Boundary terms in a cluster bound for the Hubbard model on the kagome bilayer at n = 1

Spin-½ electrons move on an infinite two-dimensional lattice with sites A, B, C, D, E and F in each cell. Each cell's bonds, with the far end's cell offset in brackets, are of two types:
  α: A–B, A–C, B–C, D–E, D–F, E–F, B–A(1,0), E–D(1,0), C–A(0,1), F–D(0,1), B–C(1,−1), E–F(1,−1), with t = 1
  β (between the layers): A–D, B–E, C–F, with t = 1.5
Each site has five bonds.

  H = −Σ_bonds t T_ij + Σ_sites U d_i,

with T_ij = Σ_σ (c†_iσ c_jσ + h.c.), n_i = n_i↑ + n_i↓ and d_i = n_i↑ n_i↓. Here U = 4. There is n = 1 electron per site, and e is the ground-state energy per site.

Take the cluster A01 B01 C01 E01 C10 A11, with sites numbered 1 to 6 in that order. Sites are named by position, so B10 is site B of cell (1,0). Which equalities between the means of equivalent operators raise its lower bound on e most, starting from equal weights?

Bounds are rounded outwards (lower ones down, upper ones up). Gaps and percentages come from the printed numbers.

Averaging a ground state over the lattice's symmetries keeps its energy and gives equivalent terms equal means. All sites are equivalent. So if a cluster operator h has the same total coefficient, for each type of term, as one cell of H − μ Σ n_i, then 6e − 6μ = ⟨h⟩, which is at least the lowest level λ of h over all sectors of particle number and Sᶻ. Each bound has its own best μ, and a cluster's means refer to a mixture of the lowest states of h with the right density. The cluster has the bonds α 12 13 23 25 26 56, β 24. Equal weights give
  h = −2(T_12 + T_13 + T_23 + T_25 + T_26 + T_56) − 4.5 T_24 + 4(d_1 + d_2 + d_3 + d_4 + d_5 + d_6) − μ[(n_1 + n_2 + n_3 + n_4 + n_5 + n_6)],
and e ≥ −2.3620 at μ ≈ 4.20. The largest sector has 400 states. Some of the means that should agree are (uncertified)
  d_1 0.128, d_2 0.211, d_4 0.331;
  T_12 0.470, T_13 1.709;
  n_1 0.947, n_2 0.993, n_4 1.219.

Upper bounds come from trial states. Uncorrelated sites, filled at random so as to minimize just the on-site terms, have energy 0. A Hartree–Fock state (local spins up to 0.25, hardly any net spin) gives e ≤ −1.0394. Separate strips holding 11/15 of the bonds, in matrix-product states of bond dimension 50, give e ≤ −0.9728. A gap is the distance from a lower bound to −1.0394, relative to the energy 1.0394 gained over the uncorrelated sites.

If operators O₁ and O₂ are equivalent in the lattice, a multiple of O₁ − O₂ may be added to h, and the best one forces ⟨O₁⟩ = ⟨O₂⟩. Below, operators are averaged over the permutations generated by (5 6), (1 3) and (1 5)(3 6). We write S_i for the spin at i, P_ij = c†_i↑ c†_i↓ c_j↓ c_j↑ + h.c., X_ij = Σ_σ (c†_iσ c_jσ + h.c.) n_i,−σ, Y_ij = Σ_σ (c†_iσ c_jσ + h.c.)(n_i,−σ − n_j,−σ)², S_ij = ½ c†_i σ c_j + h.c. (σ being the Pauli matrices) and R_kij = c†_k↑ c†_k↓ (c_i↓ c_j↑ + c_j↓ c_i↑) + h.c. For the five types of operator whose means disagree most, among simple ones on up to three orbitals, imposing just the most violated relation gives
  n_2 T_13 − n_1 T_23, with mean 1.389: e ≥ −1.9723;
  Y_13 − Y_12, with mean 1.353: e ≥ −1.8813;
  T_13 − T_12, with mean 1.239: e ≥ −1.9310;
  X_13 − X_12, with mean 0.594: e ≥ −2.0478;
  S_1·S_2 − S_1·S_3, with mean 0.458: e ≥ −1.9512.
Each step below makes such trials and keeps the best, reoptimizing all coefficients. An arrow is a translation, and ~ another symmetry.
step | O₁ | O₂ | their sites | ⟨O₁⟩, ⟨O₂⟩ before | both after | lower bound | its rise as a share of the starting gap
1 | Y_13 | Y_12 | A01 C01 ~ A01 B01 | 1.607, 0.254 | 0.445 | −1.8813 | 36%
2 | d_2 T_13 | d_1 T_23 | B01 A01 C01 ~ A01 B01 C01 | 0.101, 0.019 | 0.031 | −1.8521 | 2.2%
3 | n_1 T_23 | n_2 T_13 | A01 B01 C01 ~ B01 A01 C01 | 0.624, 0.440 | 0.606 | −1.8347 | 1.3%
4 | T_13 | T_12 | A01 C01 ~ A01 B01 | 0.844, 0.714 | 0.678 | −1.7993 | 2.7%
5 | n_1 S_2·S_3 | n_2 S_1·S_3 | A01 B01 C01 ~ B01 A01 C01 | −0.034, −0.356 | −0.060 | −1.7717 | 2.1%
6 | d_2 | d_1 | B01 ~ A01 | 0.197, 0.132 | 0.159 | −1.7497 | 1.7%
7 | n_1 | n_2 | A01 ~ B01 | 1.009, 0.953 | 1.000 | −1.7164 | 2.5%
8 | n_4 d_2 | n_2 d_4 | E01 B01 ~ B01 E01 | 0.121, 0.054 | 0.112 | −1.7002 | 1.2%
9 | S_1·S_23 | S_2·S_13 | A01 B01 C01 ~ B01 A01 C01 | −0.116, −0.161 | −0.132 | −1.6894 | 0.8%
10 | n_4 | n_2 | E01 ~ B01 | 1.072, 0.986 | 1.000 | −1.6818 | 0.6%
11 | d_2 | d_4 | B01 ~ E01 | 0.167, 0.149 | 0.165 | −1.6755 | 0.5%
12 | R_123 | R_213 | A01 B01 C01 ~ B01 A01 C01 | 0.129, 0.105 | 0.118 | −1.6731 | 0.2%
13 | X_13 | X_12 | A01 C01 ~ A01 B01 | 0.399, 0.352 | 0.362 | −1.6709 | 0.2%
14 | P_13 | P_12 | A01 C01 ~ A01 B01 | 0.061, 0.047 | 0.047 | −1.6704 | 0.04%
15 | n_1 d_3 | n_2 d_1 | A01 C01 ~ B01 A01 | 0.157, 0.142 | 0.143 | −1.6702 | 0.02%

At step 7 the largest mismatch, 0.073 between X_42 and X_24, would have gained 0.0027, against 0.0333 for the one kept. Steps 1, 2, 3, 5, 8, 9, 12, 13, 14 and 15 bring in operators that h did not contain. Rounded to three decimals, the final certificate, at μ = 2.09, adds to h
  −0.002(Y_13 − Y_12) − 0.274(d_2 T_13 − d_1 T_23) − 1.196(n_1 T_23 − n_2 T_13) + 2.008(T_13 − T_12) + 0.505(n_1 S_2·S_3 − n_2 S_1·S_3) + 14.862(d_2 − d_1) + 8.27(n_1 − n_2) − 0.49(n_4 d_2 − n_2 d_4) + 2.24(S_1·S_23 − S_2·S_13) + 2.136(n_4 − n_2) + 4.34(d_2 − d_4) + 1.382(R_123 − R_213) + 0.837(X_13 − X_12) + 0.499(P_13 − P_12) + 0.115(n_1 d_3 − n_2 d_1).
With 0, 1, 2, … electrons the lowest levels are about 0.00, −15.52, −21.66, −22.23, −22.521, −22.562, −22.561, −22.561, −22.561, −22.549, −22.50, −15.64, −1.08. The proved minimum gives e ≥ [−22.5616 + 2.09 × 6]/6 ≥ −1.6703. A separate certificate, not shown, has less rounded coefficients, and its own minimum over all particle numbers gives −1.6702.

Optimizing the weights of H's terms imposes 5 relations and gives −1.6926. Whole families add to that:
family | more relations | lower bound | share of that gap closed
+ S_k·S_ij | 1 | −1.6798 | 2.0%
+ R_kij | 1 | −1.6883 | 0.7%
+ n_k T_ij | 1 | −1.6890 | 0.6%
+ X_ij | 4 | −1.6912 | 0.2%
+ d_k T_ij | 1 | −1.6918 | 0.1%
+ d_k S_i·S_j | 1 | −1.6923 | 0.05%
+ the families on up to two orbitals together | 13 | −1.6869 | 0.9%
+ the families on up to three orbitals together | 19 | −1.6698 | 3.5%
The single families' largest mismatches at the optimized weights are S_1·S_23 −0.103 against S_2·S_13 −0.165; R_123 0.138 against R_213 0.101; n_2 T_13 0.642 against n_1 T_23 0.605; X_14 0.155 against X_41 0.089; d_2 T_13 0.066 against d_1 T_23 0.042; d_1 S_2·S_3 −0.003 against d_2 S_1·S_3 −0.013.
The families n_i n_j, S_i·S_j, P_ij, Y_ij, n_i d_j, d_i d_j and n_k S_i·S_j, with ten relations in all, gain next to nothing alone and have no row. The last row took 1 s from a warm start, and the 15 chosen relations reach 99.9% of its gain over their starting point.

The gap 0.6304 of the best bound splits among the terms of H by the difference of their uncertified means:
term | coefficient per site | mean in the bound | in the best trial state | part of the gap
d_i | 4 | 0.1686 | 0.1881 | 0.078
T_ij on α bonds | −2 | 0.7311 | 0.5831 | 0.296
T_ij on β bonds | −0.75 | 1.1757 | 0.8342 | 0.256

Result: −1.6698 ≤ e ≤ −1.0394, a gap of 61%. The lower bound comes from adding the families on up to three orbitals together, by a separate certificate that is not shown.